Magnetization steps of spins 1 on a decagonal prism

All 20 sites have spin s = 1. H = Σ J Sᵢ·Sⱼ over 30 bonds:
J = 1 on the path 1–2–…–10, the path 11–12–…–20, 1–10, 1–11, 2–12, 3–13, 4–14, 5–15, 6–16, 7–17, 8–18, 9–19, 10–20, 11–20
Bound the lowest energy E(S) of each total spin. With M the total Sᶻ, which M are provably the ground state's in H − hM?

Bounds on E(S) are rounded outwards (lower ones down, upper ones up). Gaps, steps and percentages come from the printed numbers.

The polarized state has E(20) = 30×1 = 30. A magnon Σ uᵢS⁻ᵢ lowers this by ε if εuᵢ = Σⱼ J sⱼ(uᵢ − uⱼ). Here Σⱼ J sⱼ is 3 on every site, which leads to ε(ε − 2)(ε − 4)(ε − 6)(ε² − 3ε + 1)²(ε² − 5ε + 5)²(ε² − 7ε + 11)²(ε² − 9ε + 19)² = 0. The largest ε is 6. With each spin split into 2s spins 1/2, magnons are bosons whose hard cores and SᶻSᶻ repulsion (J > 0) only raise the energy, so E(20 − k) ≥ 30 − 6k, and ε is the saturation field. A mode with this ε has u = 1 on {1,3,5,7,9,12,14,16,18,20} and −1 on {2,4,6,8,10,11,13,15,17,19}.

For S = 6, split H − 3M into solvable pieces and their symmetry images, whose minima add up to a lower bound. S(A) sums the spins on the sites A, and a ⊗ b → c gives the sizes of two spins and of their sum. M′ is a piece's own M:
  0.5 S₁·S₂ − 0.5M′ is least at 1 ⊗ 1 → 0: 0.5×(−2) − 0.5×0 = −1 [20 images]
  0.5 S(1,12)·S(2,11) − M′ is least at 2 ⊗ 2 → 1: 0.5×(−5) − 1×1 = −3.5 [10 images]
Bonds in several pieces get their full J: 2×0.5 = 1 on 1–2, 1–11 (and bonds equivalent by symmetry). The pieces' fields total 2×1 + 2×0.5 = 3 on every site. The sum is −20×1 − 10×3.5 = −55, so at M = S, E(S) ≥ −55 + 3S.

A moment bound minimizes ⟨H⟩ requiring only ⟨O†O⟩ ≥ 0 for spin polynomials O of a given degree (at degree 3, scalars and vectors on connected sites), and that S² acts as S(S+1) in the moments used. From degree 2 it also uses two facts about a sector's lowest state: ⟨[H, Sᵢ·Sⱼ×Sₖ]⟩ = 0, and ⟨[O, [H, O]]⟩ ≥ 0 for O = Σ c Sᵢ·Sⱼ. At S = 6 the sizes are 11 (<0.1 s), 554 (2 s) and 1419 (7 s) moments. Certified bounds on E(S), with the pieces retuned for each S:
S | multiplets | magnons ≥ | pieces ≥ | degree 1 ≥ | degree 2 ≥ | degree 3 ≥ | trial ≤
19 | 19 | 24.000 | 24.000 | −3.001 | 23.677 | 23.990 | 24.000
18 | 190 | 18.000 | 18.000 | −8.701 | 17.654 | 18.073 | 18.157
17 | 1310 | 12.000 | 12.000 | −14.101 | 11.931 | 12.396 | 12.551
16 | 6935 | 6.000 | 6.000 | −19.201 | 6.507 | 7.013 | 7.211
15 | 29,849 | 0.000 | 0.000 | −24.001 | 1.382 | 1.918 | 2.147
14 | 108,186 | −6.000 | −5.000 | −28.501 | −3.441 | −2.887 | −2.636
13 | 338,010 | −12.000 | −10.000 | −32.701 | −7.961 | −7.401 | −7.132
12 | 925,395 | −18.000 | −15.000 | −36.601 | −12.176 | −11.620 | −11.338
11 | 2,246,465 | −24.000 | −20.000 | −40.201 | −16.083 | −15.543 | −15.250
10 | 4,877,300 | −30.000 | −25.000 | −43.501 | −19.682 | −19.167 | −18.864
9 | 9,528,500 | −36.000 | −28.000 | −46.501 | −22.970 | −22.488 | −22.179
8 | 1.7×10⁷ | −42.000 | −31.000 | −49.201 | −25.945 | −25.502 | −25.188
7 | 2.7×10⁷ | −48.000 | −34.000 | −51.601 | −28.605 | −28.205 | −27.891
6 | 3.9×10⁷ | −54.000 | −37.000 | −53.701 | −30.946 | −30.592 | −30.281
5 | 5.1×10⁷ | −60.000 | −40.000 | −55.501 | −32.966 | −32.656 | −32.356
4 | 5.9×10⁷ | −66.000 | −40.000 | −57.001 | −34.658 | −34.390 | −34.109
3 | 6.1×10⁷ | −72.000 | −40.000 | −58.201 | −36.018 | −35.784 | −35.535
2 | 5.4×10⁷ | −78.000 | −40.000 | −59.101 | −37.037 | −36.826 | −36.623
1 | 3.7×10⁷ | −84.000 | −40.000 | −59.701 | −37.709 | −37.507 | −37.361
0 | 1.3×10⁷ | −90.000 | −40.000 | −60.001 | −38.040 | −37.825 | −37.737

Relative to the spectrum's width, about 30 + 37.737 = 67.737, the worst gaps to the trial energies are 77% for magnons (at S = 0), 11% for pieces (at S = 5), 40% for degree 1 (at S = 19), 1.2% for degree 2 (at S = 12) and 0.46% for degree 3 (at S = 7).

M = S is lowest wherever its trial energy − hS is below the lower bound − hS′ of every other spin S′. That proves these steps below saturation:
  M = 0 between h = 0 and −37.507 + 37.737 = 0.23
  M = 1 between h = −37.361 + 37.825 = 0.464 and −36.826 + 37.361 = 0.535
  M = 18 between h = 18.157 − 12.396 = 5.761 and 24 − 18.157 = 5.843
  M = 19 between h = 24 − 18.073 = 5.927 and 30 − 24 = 6
The widest of these, at M = 0, spans 3.8% of the saturation field. The table leaves M = 2, 3, 4, 5, 6, 7, 8, 9, 10, 11, 12, 13, 14, 15, 16 and 17 undecided. The graph is bipartite, so Lieb–Mattis gives S = 0 at h = 0 without any numerics.